Does a stack of three dielectric layers reflect at every angle up to 90°?

An infinite stack of period 1 has thicknesses d = 0.5, 0.2 and 0.3 and permittivities ε = 12.5, 8 and 4. Let ν be the period over the vacuum wavelength, and λ = (2πν)². Light that has angle θ in vacuum obeys −(p u′)′ = λ w u, with p = 1 and w = ε − sin²θ for TE waves, or p = 1/ε and w = 1 − sin²θ/ε for TM waves. The first gap runs from ν₁ to ν₂. Is any frequency in it for both polarizations and all θ ≤ 90°?

Bounds are rounded outwards (lower ones down, upper ones up). Percentages come from the printed numbers.

As θ grows w falls, so by min–max every edge rises, and only ν₂ at 0° and ν₁ at 90° matter. At 0° the two polarizations have the same bands, so start there with TE. The edges are the two lowest antiperiodic eigenvalues λⱼ = 1/xⱼ, and by Hadamard's theorem the period's transfer matrix has (2 + tr T)/4 = Π(1 − λxⱼ). A layer with r = d/p, m = wd and φ² = λrm multiplies (u, pu′) by [[cos φ, r sin φ/φ], [−λm sin φ/φ, cos φ]]. The running product T is a power series with exact rational coefficients, shown here cut short and rounded:

through layer | r | m | T₁₁ | T₁₂ | T₂₁ | T₂₂
1 | 0.5 | 6.25 | 1 − 1.5625λ + 0.40690λ² | 0.5 − 0.26042λ | −6.25λ + 3.2552λ² | 1 − 1.5625λ + 0.40690λ²
2 | 0.2 | 1.6 | 1 − 2.9725λ + 1.3789λ² | 0.7 − 0.66358λ | −7.85λ + 6.8405λ² | 1 − 2.5225λ + 1.1205λ²
3 | 0.3 | 1.2 | 1 − 5.5075λ + 4.1128λ² | 1 − 1.5643λ | −9.05λ + 11.893λ² | 1 − 3.5425λ + 2.4267λ²

The full, unrounded product has
(2 + tr T)/4 ≈ 1 − 2.2625 λ + 1.63486 λ² − 0.469946 λ³ + 0.0722629 λ⁴ − 0.00691077 λ⁵ + …

The xⱼ are the Green's operator's eigenvalues, all positive, and Newton's identities give its traces sₙ = Σ xⱼⁿ:
s₁ = Σr Σm/4 = 1×9.05/4 = 2.2625
s₂ ≈ 2.2625 s₁ − 1.63486 × 2 ≈ 1.84919
s₃ ≈ 2.2625 s₂ − 1.63486 s₁ + 0.469946 × 3 ≈ 1.89476
s₄ ≈ 2.2625 s₃ − 1.63486 s₂ + 0.469946 s₁ − 0.0722629 × 4 ≈ 2.03793
s₅ ≈ 2.2625 s₄ − 1.63486 s₃ + 0.469946 s₂ − 0.0722629 s₁ + 0.00691077 × 5 ≈ 2.25323

Since x₁ ≤ s₁, ν₁ ≥ 0.105 (Lyapunov, Krein). The ratio sₙ/sₙ₋₁ bounds x₁ from below, being a weighted mean of the xⱼ. Likewise the roots of (s₃ − xs₂)(s₅ − xs₄) = (s₄ − xs₃)² are Ritz values, and bound x₁ and x₂ from below. From these s₂ to s₅, x² − 1.7111x + 0.65117 ≈ 0, so x₁ ≥ 1.1397 and x₂ ≥ 0.571. Each leaves less of s₅ for the other: x₁⁵ + x₂⁵ ≤ s₅, with x₂ ≤ x₁, gives x₁ ≤ 1.1701 and x₂ ≤ 0.802. The exact traces confirm all four. Without rounding, in terms of ν = 1/(2π√x), and ending at other traces, against a true gap of about 0.04302 (uncertified, from the roots of 2 + tr T):

last trace | ν₁ | ν₂ | share of the gap proved
1 | ≥ 0.105 | ≥ 0.149 | none
2 | [0.136, 0.177] | ≥ 0.162 | none
3 | [0.143, 0.158] | ≥ 0.164 | 13.9%
4 | [0.1456, 0.1527] | [0.168, 0.366] | 35.6%
5 | [0.1471, 0.1491] | [0.177, 0.211] | 64.9%
6 | [0.14775, 0.14798] | [0.1875, 0.1934] | 91.9%
7 | [0.147832, 0.147852] | [0.19033, 0.19121] | 98.7%
8 | [0.1478395, 0.1478413] | [0.19078, 0.19091] | 99.8%
9 | [0.1478401, 0.1478404] | [0.190849, 0.190867] | 99.97%

For TM at 90°:

through layer | r | m | T₁₁ | T₁₂ | T₂₁ | T₂₂
1 | 6.25 | 0.46 | 1 − 1.4375λ + 0.34440λ² | 6.25 − 2.9948λ | −0.46λ + 0.22042λ² | 1 − 1.4375λ + 0.34440λ²
2 | 1.6 | 0.175 | 1 − 2.3135λ + 0.93593λ² | 7.85 − 6.2445λ | −0.635λ + 0.54455λ² | 1 − 2.6713λ + 1.1240λ²
3 | 1.2 | 0.225 | 1 − 3.2105λ + 1.9390λ² | 9.05 − 10.564λ | −0.86λ + 1.1609λ² | 1 − 4.5725λ + 2.9722λ²

The full, unrounded product has
(2 + tr T)/4 ≈ 1 − 1.94575 λ + 1.2278061 λ² − 0.30876624 λ³ + 0.041552914 λ⁴ − 0.0034781397 λ⁵ + …

s₁ = Σr Σm/4 = 9.05×0.86/4 = 1.94575
s₂ ≈ 1.94575 s₁ − 1.2278061 × 2 ≈ 1.3303309
s₃ ≈ 1.94575 s₂ − 1.2278061 s₁ + 0.30876624 × 3 ≈ 1.1257863
s₄ ≈ 1.94575 s₃ − 1.2278061 s₂ + 0.30876624 s₁ − 0.041552914 × 4 ≈ 0.99168055
s₅ ≈ 1.94575 s₄ − 1.2278061 s₃ + 0.30876624 s₂ − 0.041552914 s₁ + 0.0034781397 × 5 ≈ 0.89461553

From these s₂ to s₅, x² − 1.421177x + 0.4572255 ≈ 0, so x₁ ≥ 0.92901 and x₂ ≥ 0.492. Then x₁ ≤ 0.97159 and x₂ ≤ 0.727. The exact traces confirm all four. Without rounding, in terms of ν = 1/(2π√x), and ending at other traces, against a true gap of about 0.036953:

last trace | ν₁ | ν₂ | share of the gap proved
1 | ≥ 0.114 | ≥ 0.161 | none
2 | [0.148, 0.193] | ≥ 0.176 | none
3 | [0.156, 0.174] | ≥ 0.177 | 8.12%
4 | [0.1593, 0.1690] | [0.180, 0.428] | 29.8%
5 | [0.1614, 0.1652] | [0.186, 0.227] | 56.3%
6 | [0.16270, 0.16321] | [0.1961, 0.2032] | 89.0%
7 | [0.162889, 0.162937] | [0.1992, 0.2003] | 98.1%
8 | [0.1629069, 0.1629113] | [0.19977, 0.19992] | 99.7%
9 | [0.1629085, 0.1629090] | [0.199850, 0.199870] | 99.97%

So ν₁ at 90° lies in [0.1629085, 0.1629090] for TM, and nine traces likewise put it in [0.15473, 0.15474] for TE, against [0.190849, 0.190867] for ν₂ at 0°. Hence 0.1629090 < ν < 0.190849 is in the gap throughout, which is 65% of the gap proved at 0°.